Bounds from the relative motion of a pair: 3 electrons (2 up, 1 down) in a 3D trap at coupling 7

In the 3D continuum and in oscillator units, 3 electrons (2 up, 1 down) have H = Σ (pᵢ² + rᵢ²)/2 + Σ 7/rᵢⱼ, with three pairs. Bound the lowest energy E.

Final and intermediate bounds are rounded outwards (lower ones down, upper ones up), with their coefficients rounded in the safe direction. Gaps come from the printed bounds.

1. Hall and Post's identity. Σ pᵢ² = ((Σ pᵢ)² + Σ (pᵢ − pⱼ)²)/3, and the same holds for positions. So H is the centre of mass, at 3/2, plus 2/3 of a sum over pairs of h = −∇² + r²/4 + 21/(2r). Total spin at least 1/2 makes at least 3·3·1/8 + 3/8 = 3/2 of the 3 pairs triplets on average, and those are odd in r. Odd levels lie higher, so that least number is the worst case.

2. The pair. If φu > 0 and Q = r(h − ε)(φu)/φ ≥ 0, then h ≥ ε at that angular momentum, by Barta's inequality. The polynomial u is the series solution of Q = 0, cut off and rounded down.
Even pairs are lowest at ℓ = 0.
ε = 6.2, φ = exp(−0.14r²): Q = −ru″ − (2 − 0.56r²)u′ + (10.5 − 5.36r + 0.1716r³)u.
Then u = 1 + 5.25r gives Q ≥ 49.76r − 25.2r² + 0.1716r³ + 0.9009r⁴ ≥ r(r − 2.991)²(5.5607 + 0.9009r), term by term.
ε = 6.51, φ = exp(−0.215r²): Q = −ru″ − (2 − 0.86r²)u′ + (10.5 − 5.22r + 0.0651r³)u.
Then u = 1 + 5.25r + 8.31r² + 5.36r³ gives Q ≥ 0.045r + 0.045r² + 27.26r³ − 13.81r⁴ + 0.5409r⁵ + 0.3489r⁶ ≥ r³(r − 3.153)²(2.7410 + 0.3489r), term by term.
ε = 6.574, φ = exp(−0.235r²): Q = −ru″ − (2 − 0.94r²)u′ + (10.5 − 5.164r + 0.0291r³)u.
Then u = 1 + 5.25r + 8.32r² + 5.43r³ + 1.48r⁴ gives Q ≥ 0.041r + 0.024r² + 0.1212r³ + 2.964r⁴ − 1.836r⁵ + 0.1580r⁶ + 0.04306r⁷ ≥ r⁴(r − 2.741)²(0.39405 + 0.04306r), term by term.
Odd pairs are lowest at ℓ = 1.
ε = 6.59, φ = r·exp(−0.18r²): Q = −ru″ − (4 − 0.72r²)u′ + (10.5 − 4.79r + 0.1204r³)u.
Then u = 1 + 2.6r gives Q ≥ 0.1 + 22.5r − 10.6r² + 0.120r³ + 0.313r⁴ ≥ r(r − 3.235)²(2.1451 + 0.313r), term by term.
ε = 6.75, φ = r·exp(−0.205r²): Q = −ru″ − (4 − 0.82r²)u′ + (10.5 − 4.7r + 0.0819r³)u.
Then u = 1 + 2.62r + 2.28r² gives Q ≥ 0.02 + 0.01r + 13.77r² − 6.895r³ + 0.2145r⁴ + 0.1867r⁵ ≥ r²(r − 3.147)²(1.3895 + 0.1867r), term by term.
ε = 6.83, φ = r·exp(−0.23r²): Q = −ru″ − (4 − 0.92r²)u′ + (10.5 − 4.53r + 0.0384r³)u.
Then u = 1 + 2.62r + 2.29r² + 0.810r³ gives Q ≥ 0.02 + 0.08r + 0.0068r² + 2.383r³ − 1.334r⁴ + 0.08793r⁵ + 0.03110r⁶ ≥ r³(r − 2.955)²(0.27173 + 0.03110r), term by term.
The first polynomials give E ≥ 3/2 + 6.2 + 6.59 = 14.29, and the last E ≥ 3/2 + 6.574 + 6.83 = 14.904.

3. A trial state. Fill the unit oscillator's orbitals, labelled by Cartesian quanta: (0,0,0) (1,0,0) for spin up; (0,0,0) for spin down. The pair distribution follows from the form factors ⟨a|e^(ik·r)|b⟩, quoted without e^(−x/2), where x = k²/2. Each mode contributes the Laguerre polynomial Lₙ(y) on the diagonal, and the squared modulus (m!/n!)y^(n−m)[Lₘ^(n−m)(y)]² between m < n quanta, with y half the square of that component of k. The squared form factors between different orbitals average to x/3 for (0,0,0)(1,0,0).
Averaged over directions, the square of the diagonal form factors' sum is 9 − 2x + x²/5.
Exchange removes the sum of all squared moduli, 2 + x²/5 (spin up) and 1 (spin down).
Halving the rest, Σ⟨e^(ik·rᵢⱼ)⟩ = (3 − x)e^(−x). By Fourier transformation, xʲe^(−x) adds to ⟨rˢ⟩ the Gaussian's value times (−s/2)(1 − s/2)…(j − 1 − s/2).
In Σ⟨1/rᵢⱼ⟩ the powers of x count as 1, 1/2 times √(2/π), which gives (3 − 1/2)·√(2/π) ≤ 1.9948.
No particle can lose a quantum, so the centre of mass is in its ground state, and the relative motion has the oscillator energy 1 + 3 = 4, half of it kinetic.

4. The upper bound. Stretching only the relative coordinates by t gives ⟨H⟩ ≤ 3/2 + 2/t² + 2t² + 13.964/t. At t = 1.6, E ≤ 16.129.

Result: 14.904 ≤ E ≤ 16.129. Relative to the trial energy's rise above the free level, 16.129 − 11/2 = 10.629, the gaps are 17.3% (first polynomial) and 11.5% (last polynomial). The pair's numerical solution, which guided each ε, would raise 14.904 to 14.973 (uncertified).

Second case. 3 electrons (2 up, 1 down) have H = Σ (pᵢ² + rᵢ²)/2 + Σ 10/rᵢⱼ, with three pairs.

1. Hall and Post's identity. Σ pᵢ² = ((Σ pᵢ)² + Σ (pᵢ − pⱼ)²)/3, and the same holds for positions. So H is the centre of mass, at 3/2, plus 2/3 of a sum over pairs of h = −∇² + r²/4 + 15/r. Total spin at least 1/2 makes at least 3·3·1/8 + 3/8 = 3/2 of the 3 pairs triplets on average, and those are odd in r.

2. The pair.
Even pairs are lowest at ℓ = 0.
ε = 7.6, φ = exp(−0.1r²): Q = −ru″ − (2 − 0.4r²)u′ + (15 − 7r + 0.21r³)u.
Then u = 1 + 7.5r gives Q ≥ 105r − 49.5r² + 0.21r³ + 1.57r⁴ ≥ r(r − 3.20)²(10.25 + 1.57r), term by term.
ε = 7.92, φ = exp(−0.175r²): Q = −ru″ − (2 − 0.7r²)u′ + (15 − 6.87r + 0.1275r³)u.
Then u = 1 + 7.5r + 17.6r² + 18.1r³ gives Q ≥ 0.03r + 0.525r² + 175.3r³ − 85.39r⁴ + 2.244r⁵ + 2.307r⁶ ≥ r³(r − 3.204)²(17.027 + 2.307r), term by term.
ε = 8.04, φ = exp(−0.21r²): Q = −ru″ − (2 − 0.84r²)u′ + (15 − 6.78r + 0.0736r³)u.
Then u = 1 + 7.5r + 17.6r² + 18.2r³ + 9.16r⁴ gives Q ≥ 0.12r + 1.05r² + 0.1136r³ + 60.42r⁴ − 30.04r⁵ + 1.339r⁶ + 0.6741r⁷ ≥ r⁴(r − 3.25)²(5.720 + 0.6741r), term by term.
Odd pairs are lowest at ℓ = 1.
ε = 7.9, φ = r·exp(−0.115r²): Q = −ru″ − (4 − 0.46r²)u′ + (15 − 6.75r + 0.1971r³)u.
Then u = 1 + 3.7r gives Q ≥ 0.2 + 48.7r − 23.3r² + 0.197r³ + 0.729r⁴ ≥ r(r − 3.176)²(4.8276 + 0.729r), term by term.
ε = 8.13, φ = r·exp(−0.18r²): Q = −ru″ − (4 − 0.72r²)u′ + (15 − 6.33r + 0.1204r³)u.
Then u = 1 + 3.75r + 4.99r² gives Q ≥ 0.02r + 53.81r² − 24.29r³ + 0.4515r⁴ + 0.6007r⁵ ≥ r²(r − 3.43)²(4.572 + 0.6007r), term by term.
ε = 8.22, φ = r·exp(−0.2r²): Q = −ru″ − (4 − 0.8r²)u′ + (15 − 6.22r + 0.09r³)u.
Then u = 1 + 3.75r + 5.00r² + 3.03r³ gives Q ≥ 0.03r + 0.135r² + 22.44r³ − 11.24r⁴ + 0.45r⁵ + 0.2727r⁶ ≥ r³(r − 3.198)²(2.1941 + 0.2727r), term by term.
The first polynomials give E ≥ 3/2 + 7.6 + 7.9 = 17, and the last E ≥ 3/2 + 8.04 + 8.22 = 17.76.

3. A trial state. As in the last case.

4. The upper bound. Stretching only the relative coordinates by t gives ⟨H⟩ ≤ 3/2 + 2/t² + 2t² + 19.948/t. At t = 1.77, E ≤ 19.675.

Result: 17.76 ≤ E ≤ 19.675. Relative to the trial energy's rise above the free level, 19.675 − 11/2 = 14.175, the gaps are 18.9% (first polynomial) and 13.5% (last polynomial). The pair's numerical solution would raise 17.76 to 17.970 (uncertified).

Third case. 3 electrons (2 up, 1 down) have H = Σ (pᵢ² + rᵢ²)/2 + Σ 20/rᵢⱼ, with three pairs.

1. Hall and Post's identity. Σ pᵢ² = ((Σ pᵢ)² + Σ (pᵢ − pⱼ)²)/3, and the same holds for positions. So H is the centre of mass, at 3/2, plus 2/3 of a sum over pairs of h = −∇² + r²/4 + 30/r. Total spin at least 1/2 makes at least 3·3·1/8 + 3/8 = 3/2 of the 3 pairs triplets on average, and those are odd in r.

2. The pair.
Even pairs are lowest at ℓ = 0.
ε = 11.7, φ = exp(−0.065r²): Q = −ru″ − (2 − 0.26r²)u′ + (30 − 11.31r + 0.2331r³)u.
Then u = 1 + 15r gives Q ≥ 438r − 166r² + 0.233r³ + 3.49r⁴ ≥ r(r − 3.96)²(27.87 + 3.49r), term by term.
ε = 12.0, φ = exp(−0.145r²): Q = −ru″ − (2 − 0.58r²)u′ + (30 − 11.13r + 0.1659r³)u.
Then u = 1 + 15r + 73r² + 160r³ + 200r⁴ gives Q ≥ 0.87r + 111r² + 72.3r³ + 4500r⁴ − 1750r⁵ + 26.5r⁶ + 33.1r⁷ ≥ r⁴(r − 3.94)²(287.3 + 33.1r), term by term.
ε = 12.26, φ = exp(−0.2r²): Q = −ru″ − (2 − 0.8r²)u′ + (30 − 11.06r + 0.09r³)u.
Then u = 1 + 15r + 73.1r² + 169r³ + 218r⁴ + 169r⁵ + 80.0r⁶ gives Q ≥ 0.34r + 11.1r² + 18.56r³ + 7.81r⁴ + 3.099r⁵ + 1222r⁶ − 481.2r⁷ + 15.21r⁸ + 7.2r⁹ ≥ r⁶(r − 4.069)²(73.803 + 7.2r), term by term.
Odd pairs are lowest at ℓ = 1.
ε = 12.0, φ = r·exp(−0.1r²): Q = −ru″ − (4 − 0.4r²)u′ + (30 − 11r + 0.21r³)u.
Then u = 1 + 7.5r gives Q ≥ 214r − 79.5r² + 0.21r³ + 1.575r⁴ ≥ r(r − 4.058)²(12.992 + 1.575r), term by term.
ε = 12.30, φ = r·exp(−0.175r²): Q = −ru″ − (4 − 0.7r²)u′ + (30 − 10.55r + 0.1275r³)u.
Then u = 1 + 7.5r + 21.4r² + 31.5r³ + 26.7r⁴ gives Q ≥ 0.45r + 1.125r² + 1.717r³ + 535.7r⁴ − 204.2r⁵ + 4.016r⁶ + 3.404r⁷ ≥ r⁴(r − 4.096)²(31.901 + 3.404r), term by term.
ε = 12.44, φ = r·exp(−0.22r²): Q = −ru″ − (4 − 0.88r²)u′ + (30 − 10.24r + 0.0564r³)u.
Then u = 1 + 7.5r + 21.4r² + 31.7r³ + 27.4r⁴ + 14.5r⁵ + 4.66r⁶ gives Q ≥ 0.76r + 1.2r² + 2.384r³ + 1.503r⁴ + 0.4389r⁵ + 56.90r⁶ − 21.57r⁷ + 0.8178r⁸ + 0.2628r⁹ ≥ r⁶(r − 4.30)²(3.077 + 0.2628r), term by term.
The first polynomials give E ≥ 3/2 + 11.7 + 12.0 = 25.2, and the last E ≥ 3/2 + 12.26 + 12.44 = 26.2.

3. A trial state. As in the last case.

4. The upper bound. Stretching only the relative coordinates by t gives ⟨H⟩ ≤ 3/2 + 2/t² + 2t² + 39.896/t. At t = 2.2, E ≤ 29.73.

Result: 26.2 ≤ E ≤ 29.73. Relative to the trial energy's rise above the free level, 29.73 − 11/2 = 24.23, the gaps are 18.7% (first polynomial) and 14.6% (last polynomial). The pair's numerical solution would raise 26.2 to 26.38 (uncertified).